A quantum dot of 24 unit cubes in three layers

Layer 1:
· A B · ·
· C D E F
G H I J K
· · · L ·

Layer 2:
· M N O ·
P Q R S ·
T U V · ·
· · · · ·

Layer 3:
· · · · ·
· W · · ·
· X · · ·
· · · · ·

Layers are stacked along z, with x to the right and y up the page. Bound the lowest eigenvalue λ of the continuum −∇² in the union of A to X, with ψ = 0 on its surface. How much does λ rise when one cube is removed?

Bounds, including those on each rise, are rounded outwards (lower ones down, upper ones up). Gaps and rises come from the printed bounds.

Enlarging the dot lowers λ, so the enclosing 5×4×3 box gives λ ≥ π²(1/25 + 1/16 + 1/9) ≥ 2.108. The ball of the same volume 24, with a radius just under 1.7895, lies lower too (Faber–Krahn), so λ ≥ π²/1.7895² ≥ 3.082. Along a wall-to-wall chord of length ℓ, the kinetic energy is at least π²/ℓ² per unit probability. Summed over the axis-parallel chords through a point, 1/ℓ² is 1/25 + 1/9 + 1/9 = 59/225 in H; 1/16 + 1/9 + 1/9 = 41/144 in C and Q; 1/9 + 1/9 + 1/9 = 1/3 in U; 1/25 + 1/9 + 1/4 = 361/900 in I; 1/16 + 1/9 + 1/4 = 61/144 in D, E and R; 1/9 + 1/9 + 1/4 = 17/36 in M, N and V; and no less in A, B, F, G, J, K, L, O, P, S, T, W and X. So λ ≥ 59π²/225 ≥ 2.588.

A plane section, which costs at least its own lowest level (certified separately), can replace two of the chords. Each cube then pays for its section and for the chord normal to it.

normal | sections and their lower bounds | a cheapest cube | λ ≥
x | ACHMQUWX 2.72; BDINRV 3.56; EJLOS 8.51; GPT 9.58; FK 12.33 | H: 2.72 + π²/25 | 3.11
y | GHIJKTUVX 3.21; CDEFPQRSW 3.30; ABMNO 4.69; L 19.73 | H: 3.21 + π²/9 | 4.30
z | MNOPQRSTUV 2.31; ABCDEFGHIJKL 2.41; WX 12.33 | Q: 2.31 + π²/9 | 3.40

The inscribed 2×3×2 box ABCDHIMNQRUV gives λ ≤ 11π²/18 ≤ 6.032. A better trial state mixes the normalized ground states of four boxes, each extended by zero: u₁ on ABCDHIMNQRUV (2×3×2, level 6.032), u₂ on CDEQRS (3×1×2, level 13.44), u₃ on CHQUWX (1×2×3, level 13.44) and u₄ on PQRTUV (3×2×1, level 13.44). Where they overlap, (∫uᵢuⱼ, ∫∇uᵢ·∇uⱼ) is (0.580, 2.71) for u₁u₂; (0.394, 1.84) for u₁u₃ and u₁u₄; (0.174, 0.812) for u₂u₃; (0.219, 1.11) for u₂u₄; (0.512, 2.40) for u₃u₄. These are rounded to the safe side, and ψ = 20u₁ + 2u₂ + u₃ + u₄ has ∫ψ² ≥ 486.516 and ∫|∇ψ|² ≤ 2869.928, so λ ≤ 5.899.

Hersch's method gives each shared face its own number p, and adds p∫ψ² over that face to the energy on one side and −p∫ψ² on the other, which changes nothing in total. Each cube then separates into intervals with these Robin coefficients at their ends (∞ at walls), and λ is at least the lowest cube's level. The table gives each interval's two coefficients and its ground state, with rounded constants and coordinates measured within the cube, and adds up the exact levels, each rounded down.

cube | x ends: ground state | y | z | level ≥
A | (∞, −0.3): sin(1.35x) | (−0.6, ∞): sin(1.05(1−y)) | (∞, −0.3): sin(1.35z) | 1.82 + 1.10 + 1.82 = 4.74
B | (0.3, ∞): sin(1.74(1−x)) | (−0.9, ∞): sin(0.542(1−y)) | (∞, −0.4): sin(1.26z) | 3.03 + 0.29 + 1.59 = 4.91
C | (∞, −0.1): sin(1.50x) | (0.2, 0.6): cos(0.848y − 0.23) | (∞, −0.3): sin(1.35z) | 2.26 + 0.71 + 1.82 = 4.79
D | (0.1, 1.7): sin(1.09(1−x) + 0.57) | (0.6, 0.9): cos(1.15y − 0.48) | (∞, −0.1): sin(1.50z) | 1.19 + 1.31 + 2.26 = 4.76
E | (−1.7, 3): sinh(1.67(1−x) + 0.63) | (1.5, ∞): sin(2.17(1−y)) | (∞, 0.2): sin(1.69z) | −2.78 + 4.72 + 2.85 = 4.79
F | (−3, ∞): sinh(2.98(1−x)) | (0.9, ∞): sin(1.99(1−y)) | (∞, ∞): sin(πz) | −8.91 + 3.97 + 9.86 = 4.92
G | (∞, −2): sinh(1.92x) | (∞, ∞): sin(πy) | (∞, −1.4): sinh(1.14z) | −3.67 + 9.86 − 1.31 = 4.88
H | (2, 0): cos(1.08(1−x)) | (∞, −0.2): sin(1.43y) | (∞, −0.4): sin(1.26z) | 1.15 + 2.05 + 1.59 = 4.79
I | (0, 1.7): cos(1.03x) | (∞, −0.6): sin(1.05y) | (∞, 0.1): sin(1.63z) | 1.05 + 1.10 + 2.66 = 4.81
J | (−1.7, 2.3): sinh(1.68(1−x) + 0.93) | (3.8, −1.5): sinh(1.42y + 0.39) | (∞, ∞): sin(πz) | −2.83 − 2.03 + 9.86 = 5.00
K | (−2.3, ∞): sinh(2.25(1−x)) | (∞, −0.9): sin(0.542y) | (∞, ∞): sin(πz) | −5.06 + 0.29 + 9.86 = 5.09
L | (∞, ∞): sin(πx) | (∞, −3.8): sinh(3.80y) | (∞, ∞): sin(πz) | 9.86 − 14.42 + 9.86 = 5.30
M | (∞, 0): sin(πx/2) | (−1.2, ∞): sinh(0.790(1−y)) | (0.3, ∞): sin(1.74(1−z)) | 2.46 − 0.63 + 3.03 = 4.86
N | (0, 1.8): cos(1.04x) | (−0.8, ∞): sin(0.759(1−y)) | (0.4, ∞): sin(1.79(1−z)) | 1.09 + 0.57 + 3.20 = 4.86
O | (−1.8, ∞): sinh(1.68(1−x)) | (−1.6, ∞): sinh(1.43(1−y)) | (∞, ∞): sin(πz) | −2.82 − 2.04 + 9.86 = 5.00
P | (∞, −2.7): sinh(2.67x) | (−0.1, ∞): sin(1.50(1−y)) | (∞, ∞): sin(πz) | −7.16 + 2.26 + 9.86 = 4.96
Q | (2.7, 0.2): sin(1.28x + 0.44) | (0.4, 1.2): cos(1.14y − 0.34) | (0.3, 2.9): sin(1.35(1−z) + 0.44) | 1.64 + 1.31 + 1.82 = 4.77
R | (−0.2, 1.6): sin(0.851(1−x) + 0.49) | (0.8, 0.8): cos(1.19y − 0.59) | (0.1, ∞): sin(1.63(1−z)) | 0.72 + 1.40 + 2.66 = 4.78
S | (−1.6, ∞): sinh(1.43(1−x)) | (∞, 1.6): sin(2.20y) | (−0.2, ∞): sin(1.43(1−z)) | −2.04 + 4.83 + 2.05 = 4.84
T | (∞, −1.7): sinh(1.55x) | (∞, 0.1): sin(1.63y) | (1.4, ∞): sin(2.15(1−z)) | −2.42 + 2.66 + 4.61 = 4.85
U | (1.7, 0.2): cos(1.15x − 0.98) | (∞, −0.4): sin(1.26y) | (0.4, 2.5): sin(1.36(1−z) + 0.50) | 1.31 + 1.59 + 1.84 = 4.74
V | (−0.2, ∞): sin(1.43(1−x)) | (∞, −0.8): sin(0.759y) | (−0.1, ∞): sin(1.50(1−z)) | 2.05 + 0.57 + 2.26 = 4.88
W | (∞, ∞): sin(πx) | (0.6, ∞): sin(1.88(1−y)) | (−2.9, ∞): sinh(2.88(1−z)) | 9.86 + 3.53 − 8.31 = 5.08
X | (∞, ∞): sin(πx) | (∞, −0.6): sin(1.05y) | (−2.5, ∞): sinh(2.46(1−z)) | 9.86 + 1.10 − 6.08 = 4.88

Hence λ ≥ 4.74, set by A and U, which beats the planes' 4.30. Subdividing tightens this. Each row below uses the optimal p on its grid for the lower bound, and Rayleigh–Ritz with piecewise triquadratic functions for the upper one. Graded parts grow as 1:3:5 from both ends.

parts per side | numbers p | functions | lower | upper | gap/upper | time
1 | 39 | 83 | 4.81 | 5.31 | 9.4% | 9 ms
2 equal | 444 | 1055 | 4.94 | 5.23 | 5.5% | 50 ms
4 equal | 4080 | 10271 | 5.05 | 5.20 | 2.9% | 1.0 s
4 graded | 4080 | 10271 | 5.093 | 5.185 | 1.8% | 1.1 s
6 graded | 14364 | 36863 | 5.132 | 5.179 | 0.91% | 16 s

Removing a cube can only raise λ. The same method encloses the new level, here for seven of the cubes, favouring the well-occupied ones, beside the (uncertified) probability that each held before. Rises are measured from [5.132, 5.179].

removed | probability | lower | upper | rise
B | 3.5% | 5.75 | 5.89 | 11% to 15%
C | 11% | 7.33 | 7.66 | 41% to 50%
D | 15% | 7.37 | 7.65 | 42% to 50%
I | 5.0% | 5.98 | 6.15 | 15% to 20%
Q | 17% | 7.58 | 7.88 | 46% to 54%
R | 16% | 7.91 | 8.21 | 52% to 60%
V | 4.8% | 6.07 | 6.23 | 17% to 22%